Barta's bound for the XXZ model on a 12-site fragment of the face-centred cubic lattice

For 12 spins 1/2, H = Σ (−SᵢˣSⱼˣ − SᵢʸSⱼʸ + 2 SᵢᶻSⱼᶻ) over 23 bonds: the path 2–3–…–6, the path 7–8–…–11, 1–3, 2–7, 2–8, 3–7, 3–8, 3–9, 4–8, 4–9, 4–10, 5–9, 5–10, 5–11, 6–10, 6–11, 10–12. Bound the lowest energy E with total Sᶻ = 0, and the step from E to the lowest energy with Sᶻ = 1.

Bounds are rounded outwards (lower ones down, upper ones up) unless marked “about”, and the stars' minima are rounded down. Errors and the step's range come from the printed bounds.

Every exchange element is −1/2, though the graph has odd loops, so E ≥ min Hψ/ψ for any ψ > 0 on the 924 configurations with 6 spins down. If a counts antiparallel bonds, ψ = 1 has Hψ/ψ = 11.5 − 1.5a. As a is at most 16 and averages 23×2×6×6/(12×11) = 138/11, −12.5 ≤ E ≤ −7.318.

Take ψ = tᵃ with t = 1.36. Exchanging an antiparallel bond's spins adds −½t^(the change in a) to the diagonal energy. The worst configuration at each a:
a | configurations | down spins of the worst | Hψ/ψ
16 | 26 | {2,3,5,6,8,10} | −4.5 − ½(2 + 2t⁻¹ + 6t⁻² + 6t⁻³) ≥ −9.050
15 | 64 | {1,2,4,5,7,10} | −3.5 − ½(7 + 8t⁻¹) ≥ −9.942
14 | 212 | {1,2,4,5,6,8} | −2.5 − ½(3t + 7 + 4t⁻¹) ≥ −9.511
13 | 252 | {1,2,5,6,7,10} | −1.5 − ½(4t² + 5t + 1 + t⁻¹ + t⁻² + t⁻³) ≥ −9.936
12 | 142 | {1,3,4,6,9,10} | −0.5 − ½(2t³ + 2t² + 3t + 3 + t⁻¹ + t⁻²) ≥ −9.044
11 | 116 | {1,3,4,6,8,9} | 0.5 − ½(4t³ + 4t² + 1 + t⁻¹ + t⁻²) ≥ −9.369
10 | 40 | {1,3,4,5,9,10} | 1.5 − ½(2t⁴ + 2t³ + 2t² + 4t) ≥ −9.007
9 | 52 | {1,3,4,5,8,9} | 2.5 − ½(2t⁵ + 2t³ + 4t² + t) ≥ −9.048
7 | 12 | {1,2,3,6,7,8} | 4.5 − ½(2t⁵ + 2t⁴ + t³ + t² + 1) ≥ −6.257
5 | 8 | {2,3,4,7,8,9} | 6.5 − ½(3t⁵ + 2t⁴) ≥ −3.900
So E ≥ −9.942. Raising t worsens the row a = 13, and lowering it a = 15. Numerically, those values of a hold 17% and 30% of the true state's weight.

For comparison, a star of d bonds with Sᶻ = m has its lowest level at −Δ/4 − ½√((d+1)²/4 + (Δ² − 1)m²) if |m| ≤ (d − 1)/2, where Δ = 2 is the zz coupling. Its polarized states, at Δd/4, lie higher. H is half the sum of the stars of 1, 3, 5 and 6 bonds around every site, with the minima −0.5 − 2/4, −0.5 − ½√(2² + 3×1²), −0.5 − ½√(3² + 3×2²) and −0.5 − ½√(3.5² + 3×2.5²), so E ≥ ½(−2×1 − 4×1.823 − 4×2.792 − 2×3.284) = −13.514.

The eigenvector certifies −9.00031 ≤ E ≤ −9.00030. Barta's and Rayleigh's bounds, each optimized, with parameters counted after symmetry and errors relative to that upper end:
  tᵃ (1 parameter): −9.940 (10%) and −8.839 (1.8%)
  a factor per bond (8 parameters): −9.441 (4.9%) and −8.946 (0.60%)
  + pairs at distance 2 (14 parameters): −9.332 (3.7%) and −8.983 (0.19%)
  + all pairs (17 parameters): −9.285 (3.2%) and −8.9935 (0.076%)
Rayleigh's best t is about 1.450, and at its unrounded value Barta's bound is about −11.9.

With 5 spins down, such functions give [−9.257, −8.916]. So by them alone the step lies between −9.257 + 8.9935 = −0.2635 and −8.916 + 9.285 = 0.369, which doesn't even show its sign. That sector's eigenvector certifies [−8.92942, −8.92941], and the two eigenvectors narrow the difference to [0.07088, 0.0709].